Temple and Schur bounds for Cu₄Fe₂ as a triangular antiprism

Sites 1, 2, 4, 6 are Cu²⁺ (s = 1/2); sites 3, 5 are Fe³⁺ (s = 5/2). H = Σ J Sᵢ·Sⱼ over 12 bonds (model values, cm⁻¹):
J = 60 on 1–2, 3–6
J = 50 on 2–5
J = 40 on 1–3, 1–5, 2–3, 3–4, 4–5, 4–6, 5–6
J = 10 on 1–4, 2–6
Bound E(S), the lowest energy of total spin S, and find the ground state's spin.

Bounds are rounded outwards (lower ones down, upper ones up), and the squared elements w and the terms of Schur's sum are rounded up. Errors and differences come from the printed numbers.

With S(…) summing spins, H is H₀ = 60 S₁·S₂ + 40 S₄·S₆ + 40 S(1,2,4,6)·S(3,5) plus V = 10 S₁·S₄ + 10 S₂·S₅ + 10 S₂·S₆ + 20 S₃·S₆. If S(1,2), S(4,6), S(1,2,4,6) and S(3,5) have spins a, b, c and d, H₀ has Kambe's levels ε = 30 a(a+1) + 20 b(b+1) − 20 c(c+1) − 20 d(d+1) + 20 S(S+1) − 75. Piece by piece,
  10 S₂·S(5,6) ≥ −10×(1/2)×(3 + 1) = −20
  10 S₁·S₄ ≥ −10×(1/2)×(1/2 + 1) = −7.5
  20 S₃·S₆ ≥ −20×(1/2)×(5/2 + 1) = −35
So V ≥ −20 − 7.5 − 35 = −62.5.

By Weyl, a sector's nth level is at least its nth ε − 62.5; ρ is this bound for n = 2. Its first Kambe state has ⟨H⟩ = η ≥ E, where each bond of V adds J × projection factors × the dot product of the groups it joins. V's squared elements w to other states follow from 6j symbols, and only nonzero ones are listed. Temple gives E ≥ η − Σw/(ρ − η) if η < ρ. The Schur complement gives E ≥ L if L < ρ and Σ w/(ε − 62.5 − L) ≤ η − L.

S = 3, 16 multiplets: (a, b, c, d) = (1, 1, 2, 5) at ε = −455, (1, 1, 2, 4) at −255, (0, 1, 1, 4) at −235, (1, 0, 1, 4) at −215, …
  η = −455 + 10×(1/2)×(1/2) + 10×(1/4)×(1/2)×(−12) + 10×(1/2)×(1/2) + 20×(1/2)×(1/4)×(−12) = −495, and ρ = −317.5.
  To (1, 1, 2, 4) at −255: w = (10 − 20)²×11/96 < 11.46
  To (0, 1, 1, 4) at −235: w = 10²×55/144 < 38.2
  To (1, 0, 1, 4) at −215: w = 20²×55/144 < 152.8
  To (1, 1, 1, 4) at −175: w = (10 + 20)²×55/288 < 171.9
  Temple: E ≥ −495 − 374.36/177.5 ≥ −497.11.
  Schur: L = −496.62 works, as 11.46/179.12 + 38.2/199.12 + 152.8/219.12 + 171.9/259.12 ≤ 0.064 + 0.192 + 0.698 + 0.664 = 1.618 ≤ 1.62.

S = 2, 16 multiplets: (a, b, c, d) = (1, 1, 2, 4) at ε = −375, (1, 1, 2, 3) at −215, (0, 1, 1, 3) at −195, (1, 0, 1, 3) at −175, …
  η = −375 + 10×(1/2)×(1/2) + 10×(1/4)×(1/2)×(−10) + 10×(1/2)×(1/2) + 20×(1/2)×(1/4)×(−10) = −407.5, and ρ = −277.5.
  To (1, 1, 2, 3) at −215: w = (10 − 20)²×5/28 < 17.86
  To (0, 1, 1, 3) at −195: w = 10²×5/7 < 71.43
  To (1, 0, 1, 3) at −175: w = 20²×5/7 < 285.8
  To (1, 1, 1, 3) at −135: w = (10 + 20)²×5/14 < 321.5
  Temple: E ≥ −407.5 − 696.59/130 ≥ −412.86.
  Schur: L = −411.25 works, as 17.86/133.75 + 71.43/153.75 + 285.8/173.75 + 321.5/213.75 ≤ 0.134 + 0.465 + 1.645 + 1.505 = 3.749 ≤ 3.75.

Diagonalization certifies −496.27130 ≤ E(3) ≤ −496.27129. Errors from that upper end, relative to η − E ≈ −495 + 496.27129 = 1.27129, with Schur and Ritz keeping the lowest Kambe states exactly:
  Weyl: ≥ −517.5 (1670%)
  Temple: ≥ −497.11 (66%)
  1 state: ≥ −496.62 (27%), ≤ −495 (100%)
  2 states: ≥ −496.59 (25%), ≤ −495.05 (96.1%)
  3 states: ≥ −496.55 (22%), ≤ −495.22 (83%)
  5 states: ≥ −496.27219 (0.071%), ≤ −496.2676 (0.29%)
  9 states: ≥ −496.27132 (<0.01%), ≤ −496.27116 (0.010%)
Second-order perturbation theory, −495 − 11.46/200 − 38.2/220 − 152.8/240 − 171.9/280 ≈ −496.48, is too low by 16% of η − E.

For other spins Weyl gives E(1) ≥ −357.5 from (1, 1, 2, 3), E(4) ≥ −357.5 from (1, 1, 2, 5), E(0) ≥ −277.5 from (1, 1, 2, 2), and no less for the rest. So S = 3 is lowest, by between −411.25 + 496.27129 = 85.02129 and −407.5 + 496.2713 = 88.7713 cm⁻¹.